Closed-form bounds for a benzenoid C₃₄H₂₀ hydrocarbon of eight rings in the Hubbard model

The molecule is C₃₄H₂₀, with the SMILES c1ccc2cc3cc4cc5c(cc4cc3cc2c1)c1ccccc1c1c2ccccc2ccc51. Its 34 carbons, numbered in that order, have one π orbital each, and the 41 bonds are 1–2–…–18, 19–20–…–34, 1–18, 4–17, 6–15, 8–13, 10–34, 11–19, 19–24, 25–34 and 26–31. The Hamiltonian is H = −t Σ hᵢⱼ + U Σ nᵢ↑nᵢ↓, where hᵢⱼ = Σσ (c†ᵢσ cⱼσ + h.c.) hops along a bond. Here t = 1 and U = 8, so energies are in units of t.

We bracket E₀, the lowest energy of this finite lattice model with 34 π electrons, from the bond graph and its spectrum. Working figures are rounded, while bounds come from interval arithmetic.

Bounds are rounded outwards (lower ones down, upper ones up), and working figures to the nearest. Gaps and percentages come from the printed bounds.

The graph is bipartite, with the 17 atoms 1, 3, 5, 7, 9, 11, 13, 15, 17, 20, 22, 24, 26, 28, 30, 32 and 34 on one sublattice and 17 on the other, so by Lieb's theorem the ground state has spin 0. Its adjacency matrix A has no zero eigenvalues, and the eigenvalues are ±x, where y = x² solves y¹⁷ − 41y¹⁶ + 758y¹⁵ − … − 1024 = 0. So x = 2.5993, 2.4392, 2.2322, 2.0967, 1.8621, 1.6824, 1.4754, 1.4142 (twice), 1.2643, 1.0938, 1.0672, 1, 0.7771, 0.7333, 0.5494 and 0.2525. Dropping the repulsion gives E₀ ≥ −2Σx ≥ −47.907.

Langer and Mattis's bound splits H − 68 by spin, into two copies of Tσ + 2Σsᵢ(nᵢσ − ½), where Tσ is one spin's hopping and sᵢ = 2nᵢ,−σ − 1 = ±1 is conserved. With s the diagonal matrix of those signs, each is at least −½tr√(A² + 4 − 2(As + sA)). Changing sign on one sublattice reverses only the last term, so by concavity it can be dropped:
E₀ ≥ 68 − tr√(A² + 4) ≈ 68 − 2(3.2797 + 3.1543 + 2.9971 + 2.8976 + 2.7327 + 2.6135 + 2.4853 + 2×2.4495 + 2.3661 + 2.2796 + 2.2669 + 2.2361 + 2.1457 + 2.1302 + 2.0741 + 2.0159) = −17.1476, and the certified bound is E₀ ≥ −17.148.

Counting closed walks avoids the eigenvalues. From tr A² = 82, Jensen's inequality gives E₀ ≥ 68 − 34√(41/17 + 4) ≥ −18.093. The graph has 41 bonds, 62 two-bond paths, 94 three-bond paths, 14 three-armed stars and eight 6-cycles, so tr A⁴ = 2×41 + 4×62 = 330 and tr A⁶ = 2×41 + 12×62 + 6×94 + 12×14 + 12×8 = 1654. The Gauss rule with these moments of y = x² has nodes at the roots of 562y² − 3647y + 3341, 1.104 and 5.385, with weights 23.614 and 10.386. It can only overestimate √(y + 4), whose fourth derivative is negative, so E₀ ≥ −17.167, which recovers 98% of the 0.945 that Jensen lost.

For upper bounds, let the two spins fill the negative levels of −A with opposite staggered potentials ±Δ. At Δ = 3.7, with ω = √(x² + Δ²), each eigenvalue ±x contributes −x²/ω to the hopping energy and Δ/ω to the total staggered moment.

x | eigenvalues | ω | x²/ω | Δ/ω
2.5993 | 2 | 4.5218 | 1.4942 | 0.8183
2.4392 | 2 | 4.4317 | 1.3425 | 0.8349
2.2322 | 2 | 4.3212 | 1.1531 | 0.8562
2.0967 | 2 | 4.2528 | 1.0337 | 0.8700
1.8621 | 2 | 4.1422 | 0.8371 | 0.8932
1.6824 | 2 | 4.0645 | 0.6964 | 0.9103
1.4754 | 2 | 3.9833 | 0.5465 | 0.9289
1.4142 | 4 | 3.9611 | 0.5049 | 0.9341
1.2643 | 2 | 3.9100 | 0.4088 | 0.9463
1.0938 | 2 | 3.8583 | 0.3101 | 0.9590
1.0672 | 2 | 3.8508 | 0.2958 | 0.9608
1.0000 | 2 | 3.8328 | 0.2609 | 0.9654
0.7771 | 2 | 3.7807 | 0.1597 | 0.9787
0.7333 | 2 | 3.7720 | 0.1426 | 0.9809
0.5494 | 2 | 3.7406 | 0.0807 | 0.9891
0.2525 | 2 | 3.7086 | 0.0172 | 0.9977

The hopping energy is −19.5782, and the moment per atom is m = 0.92694. Each atom's double occupancy is (1 − mᵢ²)/4, and uneven moments only lower the total, so this spin-density wave's repulsion is at most 68(1 − m²) ≈ 9.5732, and E₀ ≤ −10.004. A self-consistent unrestricted determinant reaches −10.017, with |n↑ − n↓| = 0.94 (1, 2, 3, 5, 7, 9, 12, 14, 16, 18, 20, 21, 22, 23, 27, 28, 29, 30, 32, 33) and 0.91 (4, 6, 8, 10, 11, 13, 15, 17, 19, 24, 25, 26, 31, 34) on the atoms in brackets.

A product of singlets puts the six-electron ground state on the hexagons {1, 2, 3, 4, 17, 18}, {6, 7, 8, 13, 14, 15}, {19, 20, 21, 22, 23, 24} and {25, 26, 31, 32, 33, 34} (at most −2.0481 each) and the two-electron one on 9–10, 11–12, 27–28 and 29–30 (4 − √20 = −0.4721 each), and leaves one electron on each of atoms 5 and 16. The other 13 bonds average to zero, so E₀ ≤ −10.080.

With the product of singlets, −17.148 ≤ E₀ ≤ −10.080, a gap of 70% of that state's binding energy from separate atoms. Redoing the closed-form constructions at other U, with Δ retuned (to 0, the free determinant, for U ≤ 2), gives:

U | E₀ ≥ | ≤ spin-density wave | ≤ product of singlets | gap to the best of these
0.5 | −43.918 | −43.656 | −36.163 | 0.60%
1 | −40.414 | −39.406 | −32.650 | 2.6%
2 | −34.589 | −30.906 | −26.581 | 12%
4 | −26.314 | −18.766 | −17.988 | 40%
16 | −9.689 | −5.092 | −5.226 | 85%